Local energies for the quantum Fredrickson–Andersen model on a star with three arms

The bonds ⟨ij⟩ are 1–2, 1–3, 1–4. Each site is 0 or 1 (excited, at energy δ), and at least one is excited. A site flips with amplitude −g times its number of excited neighbours. Enclose the lowest eigenvalue E₀ for
  (a) g = 1; δ = 4
  (b) g = 1; δ = −4

Bounds are rounded outwards (lower ones down, upper ones up). Percentages come from the rounded numbers as printed.

(a) No off-diagonal element is positive, so by Perron–Frobenius some ground state is nonnegative and has every symmetry. Up to the site permutations (2 3 4) and (2 3), the amplitudes (with their weights) are ψ₁ on 1000 (1), ψ₂ on 0100 (3), ψ₃ on 1100 (3), ψ₄ on 0110 (3), ψ₅ on 1110 (3), ψ₆ on 0111 (1), ψ₇ on 1111 (1). The weight w counts the configurations that share an amplitude. H is symmetric for the squared norm Σ wψ², and ⟨H⟩ = Σ wψ(Hψ)/Σ wψ². On the amplitudes, H acts as
  (Hψ)₁ = 4ψ₁ − 3ψ₃
  (Hψ)₂ = 4ψ₂ − ψ₃
  (Hψ)₃ = −ψ₁ − ψ₂ + 8ψ₃ − 2ψ₅
  (Hψ)₄ = 8ψ₄ − 2ψ₅
  (Hψ)₅ = −2ψ₃ − 2ψ₄ + 12ψ₅ − ψ₇
  (Hψ)₆ = 12ψ₆ − 3ψ₇
  (Hψ)₇ = −3ψ₅ − 3ψ₆ + 16ψ₇
The row sums are 1, 3, 4, 6, 7, 9, 10, so E₀ ≥ 1 (Gershgorin).

For any positive ψ, the lowest level is a weighted average of the entry-by-entry ratios Hψ/ψ, as the overlap of ψ with that nonnegative ground state shows. So the least ratio is a lower bound (Barta), while ⟨H⟩ is an upper bound. ψ = (6, 2, 2, 1, 1, 1, 1) gives Hψ = (18, 6, 6, 6, 5, 9, 10), with ratios 3, 3, 3, 6, 5, 9, 10. The least gives E₀ ≥ 3, and ⟨H⟩ = (108 + 36 + 36 + 18 + 15 + 9 + 10)/(36 + 12 + 12 + 3 + 3 + 1 + 1) = 58/17 ≤ 3.4118.

ψ = (72, 24, 22, 3, 6, 1, 2) gives Hψ = (222, 74, 68, 12, 20, 6, 11), with ratios of about 3.08, 3.08, 3.09, 4, 3.33, 6, 5.5. The least gives E₀ ≥ 37/12 ≥ 3.0833, and ⟨H⟩ = (15984 + 5328 + 4488 + 108 + 360 + 6 + 22)/(5184 + 1728 + 1452 + 27 + 108 + 1 + 4) = 3287/1063 ≤ 3.0922.

Hence 3.0833 ≤ E₀ ≤ 3.0922, a gap of 0.98% of the trial energy's depth below the best unsymmetrized configuration (at 4). Numerically (uncertified) E₀ ≈ 3.09074, so the lower bound has 84% of the slack.

(b) Now
  (Hψ)₁ = −4ψ₁ − 3ψ₃
  (Hψ)₂ = −4ψ₂ − ψ₃
  (Hψ)₃ = −ψ₁ − ψ₂ − 8ψ₃ − 2ψ₅
  (Hψ)₄ = −8ψ₄ − 2ψ₅
  (Hψ)₅ = −2ψ₃ − 2ψ₄ − 12ψ₅ − ψ₇
  (Hψ)₆ = −12ψ₆ − 3ψ₇
  (Hψ)₇ = −3ψ₅ − 3ψ₆ − 16ψ₇
The row sums are −7, −5, −12, −10, −17, −15, −22, so E₀ ≥ −22.

ψ = (1, 1, 1, 1, 2, 3, 6) gives Hψ = (−7, −5, −14, −12, −34, −54, −111), with ratios −7, −5, −14, −12, −17, −18, −18.5. The least gives E₀ ≥ −37/2 = −18.5, and ⟨H⟩ = (−7 − 15 − 42 − 36 − 204 − 162 − 666)/(1 + 3 + 3 + 3 + 12 + 9 + 36) = −1132/67 ≤ −16.8955.

ψ = (1, 1, 1, 1, 4, 10, 20) gives Hψ = (−7, −5, −18, −16, −72, −180, −362), with ratios −7, −5, −18, −16, −18, −18, −18.1. The least gives E₀ ≥ −181/10 = −18.1, and ⟨H⟩ = (−7 − 15 − 54 − 48 − 864 − 1800 − 7240)/(1 + 3 + 3 + 3 + 48 + 100 + 400) = −5014/279 ≤ −17.9713.

ψ = (1, 1, 4, 4, 17, 43, 87) gives Hψ = (−16, −8, −68, −66, −307, −777, −1572), with ratios of about −16, −8, −17, −16.5, −18.06, −18.07, −18.07. The least gives E₀ ≥ −777/43 ≥ −18.0698, and ⟨H⟩ = (−16 − 24 − 816 − 792 − 15657 − 33411 − 136764)/(1 + 3 + 48 + 48 + 867 + 1849 + 7569) ≤ −18.0529.

Hence −18.0698 ≤ E₀ ≤ −18.0529, a gap of 0.82% of the trial energy's depth below the best unsymmetrized configuration (at −16). Numerically E₀ ≈ −18.0572, so the lower bound has 75% of the slack.